7 particles with the Riesz repulsion 1/r² in a periodic 3D cell

7 identical classical particles lie in a periodic cell of volume 7, which is a 1 : 1 : √2 box. They and their images interact by v(r) = 1/r², in a uniform neutralizing background. Enclose e₀, the least value of the energy per particle e.

Bounds, including those on the frustration, are rounded outwards (lower ones down, upper ones up). Gaps come from the printed bounds.

The edges are 1.704, 1.704, 2.41, and the wave exp(2πik·x) with indices (n₁ n₂ n₃) has k² = q/5.809, where q = 2n₁² + 2n₂² + n₃². Take Ewald's split v = s + w with s = ∫ exp(−τr²) dτ over τ > π, and let a hat denote the Fourier transform. Then e = b + ½ Σ s(r) + ½ Σ m ŵ(k). The first sum is over a particle's partners and images, averaged over particles, and the second over k ≠ 0, with m = |Σ exp(2πik·x)|²/49. The constant is b = [−ŝ(0) − w(0)]/2 = −4.7124. Both sums are nonnegative, so e₀ ≥ −4.713.

A Bravais lattice fits if its reciprocal basis has integer indices with determinant ±7. The best found are:
basis | q | first three r (partners) | ½ Σ s | ½ Σ m ŵ | e, at most
(1 −1 −1) (1 0 2) (1 1 −2) | 5, 6, 8 | 0.943 (2), 1.033 (2), 1.142 (2) | 0.13237 | 0.12104 | −4.458
(1 −1 0) (1 0 2) (2 1 −1) | 4, 6, 11 | 0.77 (2), 1.089 (2), 1.241 (2) | 0.294 | 0.213 | −4.205
(1 −1 0) (1 1 −1) (1 0 3) | 4, 5, 11 | 0.77 (2), 1.089 (2), 1.241 (2) | 0.2973 | 0.2221 | −4.192
(1 0 1) (1 −1 −2) (0 2 −1) | 3, 8, 9 | 0.843 (2), 0.878 (2), 1.061 (2) | 0.295 | 0.333 | −4.084
None of 304 numerical descents beats the first.

Following Delsarte and Yudin, move a function g(x) = Σ g_k cos(2πk·x)/7 from the first sum to the second. Both stay nonnegative if g lies below s summed over images and g_k ≥ −ŵ(k), and the bound rises by [g₀ − g(0)]/2. Linear programs find g, and Taylor bounds on boxes prove the inequality. Gaps are relative to the 0.254 between b and the upper bound. Unused waves have g_k = 0, so their ½ Σ m ŵ is dropped, which is listed for the best trial on the same scale. The relaxed (dual) optimum can give an unused wave an impossible m ≤ −0.002, and the first with k² < 5.5 is named.
q up to | waves | lower bound | gap | dropped | violated | seconds
2 | 6 | −4.670 | 83% | 48% | m(1 0 1) = −0.43 | 0.2
4 | 20 | −4.615 | 62% | 48% | m(1 0 3) = −0.0062 | 0.3
6 | 36 | −4.573 | 45% | 7.7% | m(1 0 3) = −0.0058 | 0.2
14 | 122 | −4.515 | 22% | under 0.1% | m(3 0 0) = −0.054 | 0.3
21 | 220 | −4.515 | 22% | under 0.1% | m(0 0 5) = −0.058 | 0.4
27 | 318 | −4.515 | 22% | under 0.1% | – | 0.3
So −4.515 ≤ e₀ ≤ −4.458.

Some waves of the best certificate, with m averaged over those related by symmetry (uncertified; 0 means zero within the solvers' tolerance):
indices | number | q | k | ŵ | ŵ + g_k | m, relaxed | m, trial
(0 0 1) | 2 | 1 | 0.415 | 2.26 | 2.20 | 0 | 0
(1 0 0) | 4 | 2 | 0.587 | 0.757 | 0.654 | 0 | 0
(1 0 1) | 8 | 3 | 0.719 | 0.313 | 0.217 | 0 | 0
(0 0 2) | 2 | 4 | 0.830 | 0.142 | 0.0781 | 0 | 0
(1 1 0) | 4 | 4 | 0.830 | 0.142 | 0.0454 | 0 | 0
(1 1 1) | 8 | 5 | 0.928 | 0.0679 | 0 | 0.16 | 0.25
(1 0 2) | 8 | 6 | 1.016 | 0.0335 | 0 | 0.046 | 0.25
(1 1 2) | 8 | 8 | 1.174 | 0.00874 | 0 | 0.86 | 0.25
(2 0 0) | 4 | 8 | 1.174 | 0.00874 | 0 | 0.86 | 0
(0 0 3) | 2 | 9 | 1.245 | 0.00456 | 0 | 0.24 | 0
(2 0 1) | 8 | 9 | 1.245 | 0.00456 | 0 | 0.080 | 0.25
(2 1 0) | 8 | 10 | 1.312 | 0.00241 | 0 | 0.046 | 0.25
(1 0 3) | 8 | 11 | 1.376 | 0.00128 | 0.0059 | 0 | 0.25
Over all waves, and from unrounded values, the trial's ½ Σ (ŵ + g_k) m is 19% of the gap, with 11% from (1 0 3), and its pairs' s − g is the rest.

The infinite fcc crystal has e = −4.5372. This cell provably frustrates it, by between 0.022 and 0.080 per particle.